Bottom of the lowest band, from local energies, in a body-centred cubic lattice with space group Im3̄m

A particle in the infinite continuum has H = −∇² + V, where

V = 0.3 C₁ + 0.2 C₂ + 0.1 C₃
C₁ = cos(x + y) + cos(x − y) + cyclic
C₂ = cos 2x + cos 2y + cos 2z
C₃ = cos(2x + 2y) + cos(2x − 2y) + cyclic

Lengths are in units of a/2π and energies of (2πħ/a)²/2m, for a cube of side a. Reciprocal vectors G = (h, j, l) have integer entries with h + j + l even, and |G|² = h² + j² + l². Bound the least energy E₀, which is measured from V's mean. “+ cyclic” adds the two images, under x → y → z → x, of all the terms before it in its sum.

Bounds are rounded outwards (lower ones down, upper ones up). Percentages come from the printed numbers.

Term by term V ≥ −(0.3×6 + 0.2×3 + 0.1×6) = −3, and subdividing the cell proves V ≥ v = −0.638. To improve on E₀ ≥ −0.638, write H = (∇ + ∇S)†·(∇ + ∇S) + ε, with S real and periodic. Here ε = V + ∇²S − |∇S|² is the local energy of exp(−S). The first term is nonnegative and annihilates exp(−S), so min ε ≤ E₀ ≤ max ε (Barta).

Build S from C₁, C₂ and C₃. Each symmetrized wave C below has −∇²C = tC, so its coefficient in ∇Cᵢ·∇Cⱼ is that in CᵢCⱼ times (tᵢ + tⱼ − t)/2.

wave | t | size at most
C₁ | 2 | 6
C₂ | 4 | 3
C₃ | 8 | 6
C₄ = cos 2x cos y cos z + cyclic | 6 | 3
C₅ = cos 3x cos y + cos 3x cos z + cyclic | 10 | 6
C₆ = cos 2x cos 2y cos 2z | 12 | 1
C₇ = cos 3x cos 2y cos z + cos 3x cos y cos 2z + cyclic | 14 | 6
C₈ = cos 4x + cos 4y + cos 4z | 16 | 3
C₉ = cos(3x + 3y) + cos(3x − 3y) + cyclic | 18 | 6
C₁₀ = cos 4x cos 2y + cos 4x cos 2z + cyclic | 20 | 6
C₁₁ = cos 4x cos 2y cos 2z + cyclic | 24 | 3
C₁₂ = cos(4x + 4y) + cos(4x − 4y) + cyclic | 32 | 6

C₁² = 3 + 2 C₁ + 2 C₂ + 4 C₄ + (1/2) C₃, so |∇C₁|² = 6 + 2 C₁ − 4 C₄ − C₃
C₁C₂ = C₁ + 2 C₄ + C₅, so ∇C₁·∇C₂ = 2 C₁ − 2 C₅
C₁C₃ = (1/2) C₁ + 4 C₄ + C₅ + 2 C₇ + (1/2) C₉, so ∇C₁·∇C₃ = 2 C₁ + 8 C₄ − 4 C₇ − 2 C₉
C₂² = 3/2 + C₃ + (1/2) C₈, so |∇C₂|² = 6 − 2 C₈
C₂C₃ = 2 C₂ + 6 C₆ + C₁₀, so ∇C₂·∇C₃ = 8 C₂ − 4 C₁₀
C₃² = 3 + 2 C₃ + 2 C₈ + 4 C₁₁ + (1/2) C₁₂, so |∇C₃|² = 24 + 8 C₃ − 16 C₁₁ − 4 C₁₂

For S = s₁C₁ + s₂C₂ + s₃C₃, ε has mean −6 s₁² − 6 s₂² − 24 s₃², and its terms include C₁ times 0.3 − 2 s₁ − 2 s₁² − 4 s₁s₂ − 4 s₁s₃, C₂ times 0.2 − 4 s₂ − 16 s₂s₃ and C₃ times 0.1 − 8 s₃ + s₁² − 8 s₃².

The coefficients 0.15, 0.05 and 0.0125 would make ∇²S cancel V. Tuned for a term-by-term estimate, S = 0.12 C₁ + 0.047 C₂ + 0.014 C₃ gives
ε = −0.104358 + 0.00192 C₁ + 0.001472 C₂ + 0.000832 C₃ + 0.03072 C₄ + 0.02256 C₅ + 0.01344 C₇ + 0.004418 C₈ + 0.00672 C₉ + 0.005264 C₁₀ + 0.003136 C₁₁ + 0.000784 C₁₂.
The waves add up to at most 0.4284 in size, so E₀ ≥ −0.533.

Tuned for the true minimum, S = 0.11 C₁ + 0.042 C₂ + 0.012 C₃ gives
ε = −0.08664 + 0.03204 C₁ + 0.023936 C₂ + 0.014948 C₃ + 0.02728 C₄ + 0.01848 C₅ + 0.01056 C₇ + 0.003528 C₈ + 0.00528 C₉ + 0.004032 C₁₀ + 0.002304 C₁₁ + 0.000576 C₁₂.
At (0, π/2, π/2), ε ≈ −0.137, and subdivision proves −0.139 ≤ ε ≤ 0.61 everywhere.

Since min ε is concave in S, it can be maximized numerically, and then proved by subdivision. The listed waves join S in order of their terms' sizes in the last ε above. The shortfall is measured from the upper end of −0.10368 ≤ E₀ ≤ −0.10367, which Ritz's method and a Schur complement give in 805 fully symmetric functions (the ground state is positive, so it has that symmetry).

waves in S | rounded coefficients of C₁, C₂, C₃ | E₀ ≥ | relative shortfall | time
C₁, C₂ and C₃ | 0.11, 0.041, 0.013 | −0.131 | 26% | 1.9 s
+ C₄, C₅ | 0.12, 0.045, 0.013 | −0.120 | 16% | 0.7 s
+ C₇, C₉, C₁₀ | 0.12, 0.046, 0.014 | −0.1106 | 6.7% | 0.8 s
+ C₆, C₈, C₁₁, C₁₂ | 0.12, 0.046, 0.014 | −0.1052 | 1.5% | 0.9 s

The dual of the first row minimizes the energy over densities subject only to the uncertainty relation ⟨−∇²⟩ ≥ ⟨C₁⟩²/⟨6 + 2 C₁ − 4 C₄ − C₃⟩ and those for other mixtures of C₁, C₂ and C₃. These means are uncertified:

mean of | relaxed density | ground state
C₁ | −0.58 | −0.52
C₂ | −0.11 | −0.07
C₃ | −0.17 | −0.05
−∇² | 0.082 | 0.071

Second-order perturbation theory gives −0.3²×3/2 − 0.2²×(3/2)/4 − 0.1²×3/8 ≈ −0.1538, which is provably too low, by about 48% of |E₀|.